Choosing moments to bound the energy of a 12-site piece of the triangular lattice in the Hubbard model

The sites, with one orbital each, lie on a triangular grid:

   1           2
 3   4   5   6   7
       8   9
    10  11
      12

The 19 nearest-neighbour bonds are 3–4–5–6–7, 8–9, 10–11–12, 1–3, 1–4, 2–6, 2–7, 4–8, 5–8, 5–9, 6–9, 8–10, 8–11, 9–11 and 10–12. The Hamiltonian is H = −t Σ hᵢⱼ + U Σ nᵢ↑nᵢ↓, where hᵢⱼ = Σσ (c†ᵢσ cⱼσ + h.c.) hops along a bond. Here t = 1 and U = 8, so energies are in units of t.

E₀ is the lowest energy of this finite lattice model with 11 electrons. Which of 10 families of constraints raise a lower bound on it most cheaply?

Bounds are rounded outwards (lower ones down, upper ones up), and in the table of candidates, shares between 1.5% and 2% are rounded down. Unless stated otherwise, gaps and percentages come from the printed numbers.

The one-electron levels are −3.675, −2.232, −2.092, −1.137, 0.099, 0.393, 1 (three times), 1.735, 1.836 and 2.073, so 11 free electrons leave an open shell, with one in the orbital at 0.393, at a total of −17.68. With the interaction, the best determinant found gives E₀ ≤ −5.463, and a Lanczos vector of spin 1/2 over 731,808 determinants gives E₀ ≤ −7.461. Their difference, 1.998, serves as the correlation energy.

A ground state chosen with total Sᶻ = ½ makes the matrix ⟨A†B⟩ positive semidefinite for A, B in any list of operators, and has ⟨A†(Σnᵢ − 11)⟩ = ⟨A†(Sᶻ − ½)⟩ = 0, so the least ⟨H⟩ under these conditions is a lower bound. The first list has 1, cᵢσ, nᵢ, nᵢ↑nᵢ↓, cᵢ↑cᵢ↓, the spins Sᵢ and their adjoints. Averaging over the four permutations of the sites that preserve H leaves 635 unknown moments, and the bound is −17.646. No state has the optimal moments found. They make site 9 empty, single and double with probabilities p₀ = 0.000, p₁ = 1.000 and p₂ = 0.000, for which Cauchy–Schwarz limits √(⟨h₅₉⟩² + ⟨h₆₉⟩² + ⟨h₈₉⟩² + ⟨h₉,₁₁⟩²) to √(8p₁)(√p₀ + √p₂) = 0.00, yet they have √(0.734² + 1.035² + 0.326² + 1.102²) = 1.71.

At site 10 the equations of motion are
  [c₁₀↑, H] = −c₈↑ − c₁₁↑ − c₁₂↑ + 8n₁₀↓c₁₀↑,
  [n₁₀↓c₁₀↑, H] = 8n₁₀↓c₁₀↑ − (n₁₀↓c₈↑ − S⁻₁₀c₈↓ + c†₈↓c₁₀↑c₁₀↓) − (n₁₀↓c₁₁↑ − S⁻₁₀c₁₁↓ + c†₁₁↓c₁₀↑c₁₀↓) − (n₁₀↓c₁₂↑ − S⁻₁₀c₁₂↓ + c†₁₂↓c₁₀↑c₁₀↓).
They suggest some of these 10 candidates, each taken together with adjoints, spin-rotated images and i ↔ j:
- Hubbard operators: nᵢ↓cᵢ↑ on the 12 sites
- spin-flip hops: c†ᵢ↑cⱼ↓ on the 19 bonds
- triplet pairs: cᵢ↑cⱼ↑ on the 19 bonds
- spin-dressed electrons: Sᶻᵢcⱼ↑ + S⁻ᵢcⱼ↓ on the 19 bonds
- charge-dressed electrons: nᵢcⱼ↑ on the 19 bonds
- electron triples: cᵢ↑cᵢ↓cⱼ↑ on the 19 bonds
- exchange operators: Sᵢ·Sⱼ on the 19 bonds
- distant spin dressings: Sᶻᵢcₖ↑ + S⁻ᵢcₖ↓ on the 19 pairs i, k two bonds apart
- distant pairs: cᵢσ cₖσ′ on the 19 pairs i, k two bonds apart
- two-site density matrices: ρ ⪰ 0 on the 19 bonds

Each round tries every candidate left. The table gives the share of the remaining gap that it closes, and in brackets the moments that it adds. Of those that close at least 2% and a third of the round's largest share, the best per added moment is kept. A row ends when its family is kept, and too large means over 3500 moments. Nothing tried in round 4 reaches 2%, so we stop there. Figures for sets whose bounds aren't printed use unrounded values.

candidate | round 1 | round 2 | round 3 | round 4
Hubbard operators | 79% (278) | 68% (180)
spin-flip hops | 3% (1415) | 10% (1351) | 1% (1351) | too large
triplet pairs | 0.1% (481) | 4% (449) | <0.1% (449) | 0% (449)
spin-dressed electrons | <0.1% (1604) | 20% (1506) | 53% (1988)
charge-dressed electrons | 51% (1490) | 22% (1392) | 7% (1832) | too large
electron triples | 0% (1256) | 0.3% (1188) | 0.1% (1188) | too large
exchange operators | 0% (536) | 4% (536) | 1% (536) | 0.4% (492)
distant spin dressings | <0.1% (1491) | 10% (1491) | 15% (1885) | too large
distant pairs | 1.8% (970) | 8% (970) | 0.4% (910) | too large
two-site density matrices | 43% (98)

round | added | moments | largest block | seconds for the kept set | E₀ ≥ | gap/correlation energy
1 | two-site density matrices | 733 | 29 | 0.6 | −13.234 | 289%
2 | Hubbard operators | 913 | 29 | 1 | −9.307 | 92%
3 | spin-dressed electrons | 2901 | 52 | 11 | −8.328 | 43%

The spin-dressed electrons work together with the two-site density matrices: they raise the bound by under 0.001 in round 1, but by 1.171 in round 2. Once the Hubbard operators are in, the gain from charge-dressed electrons falls from 1.294 to 0.138. Leaving one family out of the final set multiplies its gap by 1.01 (two-site density matrices), 5.3 (Hubbard operators) and 2.1 (spin-dressed electrons).

Here are some uncertified moments of the optima found, beside the symmetry-averaged trial state's. Some spin correlations are left out.

moment | round 1 | round 2 | round 3 | trial state
⟨n₁⟩ | 0.917 | 0.973 | 0.957 | 0.950
⟨n₂⟩ | 0.911 | 0.973 | 0.958 | 0.955
⟨n₄⟩ | 0.914 | 0.866 | 0.890 | 0.886
⟨n₅⟩ | 0.896 | 0.875 | 0.869 | 0.852
⟨n₆⟩ | 0.898 | 0.862 | 0.891 | 0.905
⟨n₁↑n₁↓⟩ | 0.031 | 0.033 | 0.030 | 0.029
⟨n₂↑n₂↓⟩ | 0.031 | 0.033 | 0.029 | 0.029
⟨n₄↑n₄↓⟩ | 0.036 | 0.044 | 0.044 | 0.051
⟨n₅↑n₅↓⟩ | 0.027 | 0.040 | 0.042 | 0.048
⟨n₆↑n₆↓⟩ | 0.035 | 0.044 | 0.043 | 0.045
⟨h₁₃⟩ | 0.889 | 0.743 | 0.775 | 0.944
⟨h₁₄⟩ | 0.846 | 0.644 | 0.538 | 0.412
⟨h₂₆⟩ | 0.870 | 0.651 | 0.540 | 0.386
⟨h₂₇⟩ | 0.890 | 0.742 | 0.766 | 0.938
⟨h₄₅⟩ | 0.948 | 0.763 | 0.724 | 0.832
⟨S₁·S₃⟩ | – | – | −0.466 | −0.629
⟨S₁·S₄⟩ | – | – | −0.148 | −0.030
⟨S₂·S₆⟩ | – | – | −0.153 | −0.025
⟨S₂·S₇⟩ | – | – | −0.458 | −0.637

The mean occupations per one-electron orbital, each rounded on its own, are:

level | round 1 | round 2 | round 3 | trial state
−3.675 | 1.992 | 1.874 | 1.754 | 1.734
−2.232 | 1.872 | 1.707 | 1.619 | 1.564
−2.092 | 1.928 | 1.670 | 1.602 | 1.578
−1.137 | 1.957 | 1.520 | 1.489 | 1.441
0.099 | 1.481 | 1.131 | 1.263 | 1.349
0.393 | 0.715 | 0.927 | 1.023 | 0.949
1.000 | 0.327 | 0.588 | 0.560 | 0.496
1.735 | 0.016 | 0.179 | 0.246 | 0.415
1.836 | 0.005 | 0.150 | 0.180 | 0.249
2.073 | 0.053 | 0.076 | 0.144 | 0.233

With the multipliers checked in interval arithmetic, the families kept give −8.328 ≤ E₀ ≤ −7.461. For other values of U, here is the bracket with the first list and Hubbard operators, and the share of it that one more family closes. Families that would need 1800 moments or more in the original model are left out.

U | −8 | −2 | 1 | 2 | 4 | 16
E₀ ≤ | −47.427 | −23.407 | −15.362 | −13.396 | −10.458 | −5.451
E₀ ≥ | −49.782 | −24.207 | −15.626 | −14.159 | −12.081 | −7.337
triplet pairs | 0% | 0% | 0% | 0% | 0% | 0%
exchange operators | 0% | 0% | 0% | 0% | 0% | 0%
two-site density matrices | 11% | 7% | 4% | 9% | 13% | 16%